Cluster expansion of a lattice gas on the breathing pyrochlore lattice: how to share the energy among clusters

The infinite breathing pyrochlore lattice has sites (0,0,0), (2,2,0), (2,0,2), (0,2,2), repeated with periods (5,5,0), (5,0,5) and (0,5,5), with metric R² = x² + y² + z². Each site has an occupation n = 0 or 1, and H = Σ V nᵢnⱼ + Σ W nᵢnⱼnₖ − Σ μ nᵢ, counting each pair once, with couplings labelled by symmetry class. W acts on every image of the equilateral triangle (0,0,0), (2,2,0), (2,0,2) (1 per site).

class | R² | example | pairs per site
1 | 8 | (0,0,0) to (2,2,0) | 3/2
2 | 18 | (−3,−3,0) to (0,0,0) | 3/2
4 | 50 | (0,0,0) to (−5,5,0) | 3

Bound the ground-state energy per site, E₀, for (V₁, V₂, V₄, W, μ) = (6, 1, −1, −3, 6), (5, −2, 1, −1, 3) and (8, 4, −2, −1, 3).

With spatial averages θ = ⟨n⟩, P = ⟨nᵢnⱼ⟩ and T = ⟨nᵢnⱼnₖ⟩, the energy per site is E = (3/2)V₁P₁ + (3/2)V₂P₂ + 3V₄P₄ + WT − μθ. If a cluster's energy ε averages to E over its symmetry images, then E₀ ≥ min ε. Equal shares divide each coefficient by the number of such terms in the cluster. Optimized shares, from a linear program, move weight between terms that are congruent under the lattice's symmetries. Consistent marginals also allow differences of congruent products that are not in H, which average to zero too. Every bound is checked exactly on all states. The clusters need not be nested, and a site's letter also stands for its value.

sites | cluster | terms in θ, P₁, P₂, P₄, T | states up to symmetry
6 | a (0,−3,−3), b (5,2,−3), c (0,0,0), d (2,2,0), e (5,−3,2), f (2,0,2) | 6, 3, 3, 3, 1 | 20
7 | a (0,0,0), b (2,2,0), c (5,5,0), d (2,0,2), e (0,2,2), f (5,0,5), g (0,5,5) | 7, 6, 3, 3, 4 | 40
8 | a (−5,−5,0), b (−3,−3,0), c (0,0,0), d (2,2,0), e (−3,−5,2), f (−5,−3,2), g (2,0,2), k (0,2,2) | 8, 12, 1, 2, 8 | 88
12 | a (2,−3,−5), b (5,0,−5), c (2,−5,−3), d (0,−3,−3), e (7,0,−3), f (5,2,−3), g (5,−5,0), k (7,−3,0), l (0,0,0), m (2,2,0), o (5,−3,2), p (2,0,2) | 12, 12, 6, 12, 4 | 218

The 7-site cluster can be checked by hand. The table below lists its states up to symmetry, with their sums of the terms in θ, P₁, P₂, P₄, T, and their energies.
For (6, 1, −1, −3, 6), equal shares for (θ, P₁, P₂, P₄, T) are (−6/7, 3/2, 1/2, −1, −3/4), which gives ε₁ ≥ −45/7. Adding (32/21)(c + f + g) − (71/56)(b + d + e) − (43/56)a, which averages to 0, gives ε₁′ ≥ −11/4.
For (5, −2, 1, −1, 3), equal shares are (−3/7, 5/4, −1, 1, −1/4), which gives ε₂ ≥ −13/7. Adding (3/7)(c + f + g) − (1/14)(b + d + e) − (15/14)a − (1/4)(bd + be + de) + (1/4)(ab + ad + ae), which averages to 0, gives ε₂′ ≥ −3/2.
For (8, 4, −2, −1, 3), equal shares are (−3/7, 2, 2, −2, −1/4), which gives ε₃ ≥ −54/7. Adding (51/28)(c + f + g) − (51/28)(b + d + e) + (1/4)(bd + be + de) − (1/4)(ab + ad + ae), which averages to 0, gives ε₃′ ≥ −9/4.

abcdefg | sums of its terms | 28ε₁ | 24ε₁′ | 28ε₂ | 4ε₂′ | 28ε₃ | 28ε₃′
0000000 | 0, 0, 0, 0, 0 | 0 | 0 | 0 | 0 | 0 | 0
0000001 | 1, 0, 0, 0, 0 | −24 | 16 | −12 | 0 | −12 | 39
0000011 | 2, 0, 0, 1, 0 | −76 | 8 | 4 | 4 | −80 | 22
0000100 | 1, 0, 0, 0, 0 | −24 | −51 | −12 | −2 | −12 | −63
0000101 | 2, 0, 1, 0, 0 | −34 | −23 | −52 | −6 | 32 | 32
0000110 | 2, 0, 0, 0, 0 | −48 | −35 | −24 | −2 | −24 | −24
0000111 | 3, 0, 1, 1, 0 | −86 | −31 | −36 | −2 | −36 | 15
0001100 | 2, 1, 0, 0, 0 | −6 | −66 | 11 | 0 | 32 | −63
0001101 | 3, 1, 1, 0, 0 | −16 | −38 | −29 | −4 | 76 | 32
0001111 | 4, 1, 2, 1, 0 | −54 | −34 | −41 | −4 | 64 | 71
0010011 | 3, 0, 0, 3, 0 | −156 | −24 | 48 | 12 | −204 | −51
0010110 | 3, 0, 0, 1, 0 | −100 | −43 | −8 | 2 | −92 | −41
0010111 | 4, 0, 1, 3, 0 | −166 | −63 | 8 | 6 | −160 | −58
0011100 | 3, 1, 0, 0, 0 | −30 | −50 | −1 | 0 | 20 | −24
0011101 | 4, 1, 1, 1, 0 | −68 | −46 | −13 | 0 | 8 | 15
0011111 | 5, 1, 2, 3, 0 | −134 | −66 | 3 | 4 | −60 | −2
0101100 | 3, 3, 0, 0, 1 | 33 | −63 | 62 | 5 | 125 | −7
0101101 | 4, 3, 1, 0, 1 | 23 | −35 | 22 | 1 | 169 | 88
0101111 | 5, 3, 2, 1, 1 | −15 | −31 | 10 | 1 | 157 | 127
0111111 | 6, 3, 3, 3, 1 | −81 | −51 | 26 | 5 | 89 | 110
1000000 | 1, 0, 0, 0, 0 | −24 | −39 | −12 | −6 | −12 | −12
1000001 | 2, 0, 0, 0, 0 | −48 | −23 | −24 | −6 | −24 | 27
1000011 | 3, 0, 0, 1, 0 | −100 | −31 | −8 | −2 | −92 | 10
1000100 | 2, 1, 0, 0, 0 | −6 | −54 | 11 | −2 | 32 | −26
1000101 | 3, 1, 1, 0, 0 | −16 | −26 | −29 | −6 | 76 | 69
1000110 | 3, 1, 0, 0, 0 | −30 | −38 | −1 | −2 | 20 | 13
1000111 | 4, 1, 1, 1, 0 | −68 | −34 | −13 | −2 | 8 | 52
1001100 | 3, 3, 0, 0, 1 | 33 | −51 | 62 | 5 | 125 | 16
1001101 | 4, 3, 1, 0, 1 | 23 | −23 | 22 | 1 | 169 | 111
1001111 | 5, 3, 2, 1, 1 | −15 | −19 | 10 | 1 | 157 | 150
1010011 | 4, 0, 0, 3, 0 | −180 | −63 | 36 | 6 | −216 | −63
1010110 | 4, 1, 0, 1, 0 | −82 | −46 | 15 | 2 | −48 | −4
1010111 | 5, 1, 1, 3, 0 | −148 | −66 | 31 | 6 | −116 | −21
1011100 | 4, 3, 0, 0, 1 | 9 | −35 | 50 | 5 | 113 | 55
1011101 | 5, 3, 1, 1, 1 | −29 | −31 | 38 | 5 | 101 | 94
1011111 | 6, 3, 2, 3, 1 | −95 | −51 | 54 | 9 | 33 | 77
1101100 | 4, 6, 0, 0, 4 | 72 | −48 | 134 | 14 | 260 | 107
1101101 | 5, 6, 1, 0, 4 | 62 | −20 | 94 | 10 | 304 | 202
1101111 | 6, 6, 2, 1, 4 | 24 | −16 | 82 | 10 | 292 | 241
1111111 | 7, 6, 3, 3, 4 | −42 | −36 | 98 | 14 | 224 | 224

For (6, 1, −1, −3, 6), take particles only where x ≡ 2 mod 5 (4-site cell, space group Imm2). Its moments (θ, P₁, P₂, P₄, T) are (1/2, 1/6, 1/6, 1/2, 0), so E₀ ≤ −11/4. The table gives a lowest state of each cluster under equal shares, and its lower bounds. Gaps, in brackets, are relative to the ordering energy (a uniformly random configuration’s energy minus this one’s), −3/2 + 11/4 = 5/4. Consistent marginals gain nothing over optimized shares on these clusters. An entry “same” repeats the bound to its left.

sites | lowest state | equal | optimized
6 | 110011 | −13/2 (300%) | −17/6 (6.7%)
7 | 1010011 | −45/7 (294%) | −11/4
8 | 00001111 | −9/2 (140%) | −39/14 (2.9%)
12 | 001111000011 | −11/4 | same

So E₀ = −11/4. On 6 sites equal shares pick 110011, which, averaged over the cluster's symmetries, gives ⟨a⟩ = 1 but ⟨c⟩ = 1/3, although these are congruent.

For (5, −2, 1, −1, 3), take particles only at (0,−3,−3), (−3,0,−3), (−3,−3,0), (0,0,0), with periods (10,0,0), (0,10,0), (0,0,10) (16-site cell, space group P-43m). Its moments are (1/4, 0, 1/4, 0, 0), so E₀ ≤ −3/2. Gaps, in brackets, are relative to the ordering energy, 1/4 + 3/2 = 7/4. Consistent marginals gain nothing over optimized shares on these clusters.

sites | lowest state | equal | optimized
6 | 000011 | −2 (29%) | same
7 | 0000101 | −13/7 (20%) | −3/2
8 | 01100000 | −15/4 (129%) | −33/20 (8.6%)
12 | 000110011000 | −2 (29%) | same

So E₀ = −3/2. On 7 sites equal shares pick 0000101, which gives ⟨a⟩ = 0 but ⟨c⟩ = 1/3.

For (8, 4, −2, −1, 3), take particles only where x + z ≡ 4 mod 5 (4-site cell, space group R3m). Its moments are (1/4, 0, 0, 1/4, 0), so E₀ ≤ −9/4. Gaps, in brackets, are relative to the ordering energy, 11/8 + 9/4 = 29/8. Consistent marginals gain nothing over optimized shares on these clusters.

sites | lowest state | equal | optimized
6 | 110010 | −15/2 (145%) | −7/3 (2.3%)
7 | 1010011 | −54/7 (151%) | −9/4
8 | 00001111 | −11/2 (90%) | −9/4
12 | 000101000010 | −9/4 | same

So E₀ = −9/4.

The linear programs for the two largest clusters took 0.07 s on 8 sites and 0.08 s on 12 sites.